The spin of two strongly repelling electrons on a seven-site cluster with 13 bonds

The seven sites have one orbital each, and the 13 bonds are 1–2–3–4–5–6, 1–3, 1–4, 1–5, 1–6, 2–6, 3–6, 4–7 and 5–7. The Hamiltonian is H = −t Σ hᵢⱼ + U Σ nᵢ↑nᵢ↓, where hᵢⱼ = Σσ (c†ᵢσ cⱼσ + h.c.) hops along a bond. Here t = −1, so energies are in units of |t|.

This finite Hubbard model holds two electrons, and E(S) is its lowest energy with total spin S. Which spin does the ground state have at large U, and from which U on can that be proved?

Each U that suffices for the proof is rounded up (after a tiny safety margin that can shift even round values), as are bounds marked ≤, and any U up to which a trial state wins is rounded down. Ratios and percentages come from the printed numbers.

The one-electron levels are −2, −1.7932, −1, −0.5836, 0, 1.4660 and 3.9108. The fully polarized state fills the lowest two, for an energy of −3.7932 at any U. Let T be the hopping, P project on states with no doubly occupied site, and Q = 1 − P. At U = ∞ only PTP is left.

S | multiplets in P | in Q | lowest of T | lowest of PTP
0 | 21 | 7 | −4.0000 | −3.3014
1 | 21 | 0 | −3.7932 | −3.7932

The triplet wins at U = ∞, and since that state feels no repulsion, its energy E* ≈ −3.7932 is an upper bound at every U. For another spin, let γ be the height of PTP above E*, and κ the depth of T below E*, so that Q(H − E*)Q ≥ U − κ. With B = QTP, the Schur complement shows that this spin lies above E* once U > κ + ‖B(PTP − E*)⁻¹B†‖, and more crudely once U > κ + ‖B‖²/γ. For S = 0 the crude value is about 0.2068 + 16.12/0.4918. Keeping all of QHQ gives the exact U at which the spin passes E*. Each value is rounded up and verified (0.02 s in all), and covers every larger U.

S | κ | γ | ‖B‖² | U that suffices: crude | with the resolvent | with all of QHQ
0 | 0.2068 | 0.4918 | 16.12 | 33.0 | 5.05 | 1.05

So the ground state is a triplet for every U ≥ 1.05. The crude test asks for 31 times that, and the resolvent for 4.8 times. Trial states show where full polarization fails. Moving the top electron to the lowest orbital with its spin reversed gains 0.2068, and costs U times the double occupancy Σ⟨nᵢ↑⟩⟨nᵢ↓⟩ = 4×0.250×0.250 ≈ 0.250. A Gutzwiller factor g on the doubly occupied amplitudes trades one for the other.

g | ⟨T⟩ − E* ≤ | double occupancy ≤ | beats E* for U <
1 | −0.2067 | 0.25001 | 0.82
0.7 | −0.1036 | 0.14041 | 0.73
0.5 | 0.1010 | 0.07693 | never

The best state with one reversed spin beats E* up to U = 1.04. The threshold for full polarization therefore lies between 1.04 and 1.05. The table's best Gutzwiller state gets to 78% of the latter. Uncertified values of E(S) − E*, for the spins that depend on U, are:

U | S = 0
0.5 | −0.095
1 | −0.007
2 | 0.117
5 | 0.293
10 | 0.391

Other electron numbers N < 7 go the same way. Near ties at U = ∞ are left undecided.

N | E* | other S | κ | γ | ‖B‖² | U with the resolvent | with all of QHQ
3 | −4.7932 (S = 3/2) | 1/2 | 1.0000 | 0.1147 | 17.82 | 20.4 | 16.1
4 | −5.3768 (S = 2) | 0 | 2.2096 | 0.3410 | 24.06 | 21.9 | 17.2
4 | the same | 1 | 1.4164 | 0.1212 | 18.56 | 25.4 | 21.1
5 | −5.405 (S = 1/2 or 3/2, within 0.01) | – | – | – | – | – | –
6 | −3.9108 (S = 3) | 0 | 5.6756 | 0.5137 | 25.79 | 28.1 | 21.4
6 | the same | 1 | 5.2592 | 0.2751 | 23.61 | 37.3 | 31.1
6 | the same | 2 | 3.4660 | 0.0671 | 16.81 | 62 | 57.7